9 repelling beads joined by 8 springs into a tree

Classical beads a to i move in a plane. Each of the springs ab, bc, bi, cd, ce, cf, cg, ch has the energy r²/2, and each of the 36 pairs of beads adds −ln r, r being their distance. Springs can cross. Enclose the lowest energy E₀.

Bounds are rounded outwards (lower ones down, upper ones up), the best c down, and energies in other dimensions up. Unless stated otherwise, gaps come from the printed bounds, and shares of the gap are rounded so that they add up.

For any w > 0, −ln r ≥ m(w) − wr²/2 with m = (1 + ln w)/2, and equality at w = 1/r². Giving each pair a weight w leaves Σ m(w) plus a quadratic form in the positions, with the matrix Ω = L − L(w), where L is the springs' graph Laplacian and L(w) that of the weights. So Ω ⪰ 0 proves E₀ ≥ Σ m(w).

Equal weights. The degrees are 1, 3, 6, 1, 1, 1, 1, 1, 1, and det(λ − L) = λ(λ − 1)⁵(λ³ − 11λ² + 29λ − 9). Its lowest nonzero root, 0.3572, must cover the eigenvalue 9w of L(w), so w = 0.03968 (rounded down) and E₀ ≥ −40.09.

Paths. There are 8, 18, 10 pairs at graph distances D = 1, 2, 3. Try w = c/D². By Cauchy–Schwarz a pair's r² is at most D times the sum of r² along a shortest path, so it loads each spring there by c/D, shared equally among such paths. The loads, divided by c, are
bc: 1 + 7/2 + 10/3 = 7.8333
cd ce cf cg ch: 1 + 5/2 + 2/3 = 4.1667
ab bi: 1 + 2/2 + 5/3 = 3.6667
Loads up to 1 keep Ω ⪰ 0, so c ≈ 0.1277. The unrounded c gives m ≈ −0.5292, −1.2223, −1.6278 and E₀ ≥ −42.52. Testing Ω directly allows c = 0.2108, for −33.49.

Free weights. E is convex in the Gram matrix of the beads, so its minimum in 8 dimensions is easy to find, and its unrounded distances give the best w, here rounded down.
pairs | D | r | w | m | r in 2D
ab bi | 1 | 1.774 | 0.317 | −0.0744 | 1.79
bc | 1 | 3.328 | 0.0903 | −0.7023 | 3.44
cd ce cf cg ch | 1 | 1.931 | 0.268 | −0.1584 | 1.65–2.03
ac ci | 2 | 4.894 | 0.0417 | −1.0886 | 5.03
ai | 2 | 2.009 | 0.247 | −0.1992 | 1.97
bd be bf bg bh | 2 | 4.425 | 0.051 | −0.9880 | 3.32–5.46
de df dg dh ef eg eh fg fh gh | 2 | 2.834 | 0.124 | −0.5437 | 1.76–3.63
ad ae af ag ah di ei fi gi hi | 3 | 5.878 | 0.0289 | −1.2720 | 4.45–7.02
Ω has the diagonal 0.25, 2.021, 4.486, 0.127, 0.127, 0.127, 0.127, 0.127, 0.25, and exact elimination finds only the positive pivots 0.250, 0.153, 0.348, 0.003, 0.002, 0.002, 0.002, 0.0006. So E₀ ≥ −27.12. Weights of 14 digits (<0.01 s) give −27.08, and with the best of 150 descents in 2D,
−27.08 ≤ E₀ ≤ −25.68.

Relative to the spring energy, which the virial theorem fixes at 18, the gap is 80% with equal weights, 94% with paths, 43% with the best c and 7.8% with free weights. The relaxed optimum spans 6 dimensions (numerically), with Σx² = 49.9, 4.01, 4.01, 4.01, 4.01, 2.02 along its principal axes. The trial has Σx² = 57.5, 12.0. Of the gap, from unrounded values, 0.2% is the quadratic form Ω, and the tangents lose 99.8%, led by the rows of de (60.4%), ad (20.1%) and bd (15.5%). The best energies found in 1D (−21.03) and in 3D (−26.65) obey the same bound.